Li₄He¹³⁺ as a regular pentagon, lowest π state: a lower bound from the local energy of a combination of Slater functions

An electron moves around these fixed nuclei, with positions (x, y, z) in bohr:
  1: charge 2 at (3.96, 0, 0)
  2: charge 3 at (1.61, 3.24, 0)
  3: charge 3 at (−2.19, 2, 0)
  4: charge 3 at (−2.19, −2, 0)
  5: charge 3 at (1.61, −3.24, 0)
E is the lowest level that is odd in z. In atomic units, without the constant repulsion between the nuclei, H = −∇²/2 + V, where V is the sum over the nuclei of −(charge)/(distance from the nucleus). The lowest such state is χ = z times a positive function, as it has no nodes beyond those that its symmetry forces. Since ∇²χ = 0, ∇²(χf) = χΔf, where Δf = ∇²f + 2∇χ·∇f/χ.
A variational calculation with many Gaussians gives E ≈ −3.479 (computed). The task is to prove a lower bound without a basis set.

Terms that are alike share a coefficient, and are written as sums:
  Σ is over all the nuclei
  Σ_A is over nucleus 1
  Σ_K is over the pairs (1, 2) and (1, 5), 4.0 apart
  Σ_L is over the pairs (2, 3) and (5, 4), 4.0 apart
  Σ_M is over the pair (3, 4), 4.0 apart
Inside a sum, a is the electron's distance from the first nucleus and b from the second. So |∇a| = 1 and Δa = 4/a, and c = ∇a·∇b is the cosine of the angle between the directions to the two nuclei. Also r² = x² + y² + z².

For a positive function P, which may have cusps but no kink across a surface, the local energy of φ = χP is
  W = Hφ/φ = V − ΔP/(2P).
For any state ψ of this symmetry, integration by parts gives ⟨ψ|H − W|ψ⟩ = ∫|∇ψ − ψ∇φ/φ|²/2 ≥ 0, so E ≥ inf W (Barta's inequality). If P is a linear combination of fixed functions, W ≥ a given bound is one linear constraint on the coefficients for each point, so the best bound comes from linear programs, and needs no integrals. Only a few constraints are active. Adding a multiple of f to P changes W at the rate ((V − W)f − Δf/2)/P. The sum of these rates, weighted by the active constraints' Lagrange multipliers, is the rate at which the best bound starts to change, so it gives the coefficient's sign. The exception is an f that outgrows P far away, as a negative coefficient would then make P negative. Limits are for ε → 0⁺. Where W diverges, the constraint is that its leading coefficient is not negative, and the rates are those of that coefficient. The rates use the printed coefficients. Multipliers and optimized values are only computed. The multipliers add up to 1, apart from those where W diverges, and negligible ones are left out. “Proved” means that P > 0 and W ≥ the bound were verified for all configurations by interval arithmetic on boxes, with 1/r as a coordinate far away, and with each pole bounded through its coefficient. Proved bounds are rounded down, and the gaps and their percentages come from the bounds and E as printed.

Far away, W tends to −k²/2 if P falls off as exp(−kr), so the bound can only approach E if k ≤ √(−2E) ≈ 2.64. Start with equal orbitals on all the nuclei, P = Σ(exp(−2.4a)). At a nucleus, W has a pole with coefficient 4.8/P minus the charge. For one nucleus of each kind:
  nucleus 1: P ≈ 1.000, coefficient 2.800
  nucleus 2: P ≈ 1.000, coefficient 1.800
  nucleus 3: P ≈ 1.000, coefficient 1.800
No pole is negative, and E ≥ −5.6 is proved, which leaves a gap of 2.1 to the computed E. W is lowest at (0.5, 0, 0), 3.4 from nuclei 2, 3, 4 and 5, which is constraint (1).

Each new term comes from a scan of simple ones, with exponents and constants sized from the variational calculation. Every candidate in turn is added, with all the coefficients roughly optimized, and is set aside if that fails or makes them very large. One of the rest is picked by how close its bound comes to the computed E, with a penalty for a long formula. The other candidates shown are sampled afterwards, favouring those that gain, but leaving out any that beat it or nearly tie. Pairs of the candidates shown are tried too, though some may be skipped. A pair is kept only if it looks clearly better than those tried that include the term picked and have no tiny coefficient. These tries are reported only when they are adopted.

Round 1. About 110 candidates are tried for a term βf, including these:
  f = Σ_M((a + b) exp(−1.2a − 1.2b)), Δf = Σ_M((4/a − 4.8(a + b)/a + 4/b − 4.8(a + b)/b − 4.8(1 + c) + 2.88(1 + c)(a + b)) exp(−1.2a − 1.2b)). It outgrows P far away, so β ≥ 0.
  f = Σ_M(ab exp(−2a − 2b)), Δf = Σ_M((4a/b + 4b/a − 12a − 12b + 2c + 8ab − 4ac − 4bc + 8abc) exp(−2a − 2b)).
  f = Σ_L(ab exp(−1.2a − 1.2b)), Δf = Σ_L((4a/b + 4b/a − 2.4a(3 + c) − 2.4b(3 + c) + 2c + 2.88ab(1 + c)) exp(−1.2a − 1.2b)). It outgrows P far away, so β ≥ 0.
  f = Σ_K(exp(−2.4a − 1.2b)), Δf = Σ_K((−9.6/a − 4.8/b + 1.44(5 + 4c)) exp(−2.4a − 1.2b)).
  f = Σ_M(ab exp(−1.2a − 1.2b)), Δf = Σ_M((4a/b + 4b/a − 2.4a(3 + c) − 2.4b(3 + c) + 2c + 2.88ab(1 + c)) exp(−1.2a − 1.2b)). It outgrows P far away, so β ≥ 0.
With all the coefficients optimized again:
  f | rate at (1) | best β | bound
  Σ_M((a + b) exp(−1.2a − 1.2b)) | 2.0 | 25 | −5.07
  Σ_M(ab exp(−2a − 2b)) | −0.0017 | no gain (meaning under about 1% of what is left to gain)
  Σ_L(ab exp(−1.2a − 1.2b)) | 7.3 | 9.8 | −4.63
  Σ_K(exp(−2.4a − 1.2b)) | −0.0056 | −4.4 | −5.56
  Σ_M(ab exp(−1.2a − 1.2b)) | 4.0 | 12 | −4.96
Keep Σ_L(ab exp(−1.2a − 1.2b)), so that P = Σ(exp(−2.4a)) + β Σ_L(ab exp(−1.2a − 1.2b)).
With β = 9, E ≥ −4.64 is proved, which leaves a gap of 1.2.

Round 2. About 110 candidates are tried for a term γf, including these:
  f = x² exp(−2.4√(5 + r²))/(5 + r²), Δf = (2/(5 + r²) − 21.6x²/((5 + r²)√(5 + r²)) − 18x²/(5 + r²)² + 5.76r²x²/(5 + r²)² + 12r²x²/((5 + r²)²√(5 + r²)) + 8r²x²/(5 + r²)³) exp(−2.4√(5 + r²)).
  f = Σ_M(exp(−2.4a − 1.2b) + exp(−1.2a − 2.4b)), Δf = Σ_M((−9.6/a − 4.8/b + 1.44(5 + 4c)) exp(−2.4a − 1.2b) + (−4.8/a − 9.6/b + 1.44(5 + 4c)) exp(−1.2a − 2.4b)).
  f = Σ_L((b² − a²) exp(−4b)), Δf = Σ_L((16a²/b − 32b − 16a² + 16ac + 16b²) exp(−4b)).
  f = Σ_A(a² exp(−4a)), Δf = Σ_A((10 − 32a + 16a²) exp(−4a)).
  f = Σ_M((a + b) exp(−1.2a − 1.2b)).
  f = Σ_L(a² exp(−2.4b)), Δf = Σ_L((10 − 9.6a²/b + 5.76a² − 9.6ac) exp(−2.4b)).
  f = Σ_K(exp(−1.2a − 1.2b)), Δf = Σ_K((−4.8/a − 4.8/b + 2.88(1 + c)) exp(−1.2a − 1.2b)).
With all the coefficients optimized again:
  f | best γ | bound
  x² exp(−2.4√(5 + r²))/(5 + r²) | 34 | −4.50
  Σ_M(exp(−2.4a − 1.2b) + exp(−1.2a − 2.4b)) | 45 | −4.53
  Σ_L((b² − a²) exp(−4b)) | 0.014 | −4.61
  Σ_A(a² exp(−4a)) | no gain
  Σ_M((a + b) exp(−1.2a − 1.2b)) | 0.088 | −4.53
  Σ_L(a² exp(−2.4b)) | no gain
  Σ_K(exp(−1.2a − 1.2b)) | no gain
Some of their pairs, including the one that looked best, as γf + δg:
  f | g | best γ, δ | bound
  x² exp(−2.4√(5 + r²))/(5 + r²) | Σ_M(exp(−2.4a − 1.2b) + exp(−1.2a − 2.4b)) | 24, 33 | −4.41
  Σ_L((b² − a²) exp(−4b)) | Σ_M((a + b) exp(−1.2a − 1.2b)) | 0.015, 0.078 | −4.53
  x² exp(−2.4√(5 + r²))/(5 + r²) | Σ_M((a + b) exp(−1.2a − 1.2b)) | 25, 0.087 | −4.41
  Σ_M((a + b) exp(−1.2a − 1.2b)) | Σ_K(exp(−1.2a − 1.2b)) | 0.52, 11 | −4.21
Keep Σ_M((a + b) exp(−1.2a − 1.2b)) and Σ_K(exp(−1.2a − 1.2b)), so that P = Σ(exp(−2.4a)) + β Σ_L(ab exp(−1.2a − 1.2b)) + γ Σ_M((a + b) exp(−1.2a − 1.2b)) + δ Σ_K(exp(−1.2a − 1.2b)).
With δ = 10, γ = 0.5 and β = 6, E ≥ −4.22 is proved, which leaves a gap of 0.74.
At the optimum, the active constraints are:
  (1) (1.07, 0, 0), 2.9 from nucleus 1: multiplier 0.9
  (2) (−1.4, 2, 0), 0.79 from nucleus 3: multiplier 0.08
  (3) (−1.4, 0, 0), 2.2 from nuclei 3 and 4: multiplier 0.02

Round 3. So far k = 2.4. Try other values in P = Σ(exp(−ka)) + β Σ_L(ab exp(−0.5ka − 0.5kb)) + γ Σ_M((a + b) exp(−0.5ka − 0.5kb)) + δ Σ_K(exp(−0.5ka − 0.5kb)), optimizing the coefficients for each:
  k = 1.8: −4.06
  k = 2.1: −4.08
  k = 2.2: −4.11
  k = 2.4: −4.21
  k = 2.6: −4.34
Keep k = 1.8, so that P = Σ(exp(−1.8a)) + β Σ_L(ab exp(−0.9a − 0.9b)) + γ Σ_M((a + b) exp(−0.9a − 0.9b)) + δ Σ_K(exp(−0.9a − 0.9b)).
With δ = 1, γ = 0.4 and β = 0.6, E ≥ −4.07 is proved, which leaves a gap of 0.59.

So far, P = Σ(exp(−1.8a)) + 0.6 Σ_L(ab exp(−0.9a − 0.9b)) + 0.4 Σ_M((a + b) exp(−0.9a − 0.9b)) + Σ_K(exp(−0.9a − 0.9b))
gives E ≥ −4.07. The gap is 17% of the binding energy, −E.

The search went further. Those steps are left out, as each gained little or was not proved, but they did lead to a better bound. The best one proved is E ≥ −4.04, which leaves a gap of 0.56, and comes from
  P = Σ(exp(−1.8a)) + 0.65 Σ_L(ab exp(−0.9a − 0.9b)) + 0.3 Σ_M((a + b) exp(−0.9a − 0.9b)) + 2 Σ_K(exp(−0.9a − 0.9b)) − 0.02 Σ_L(a² exp(−1.8b)).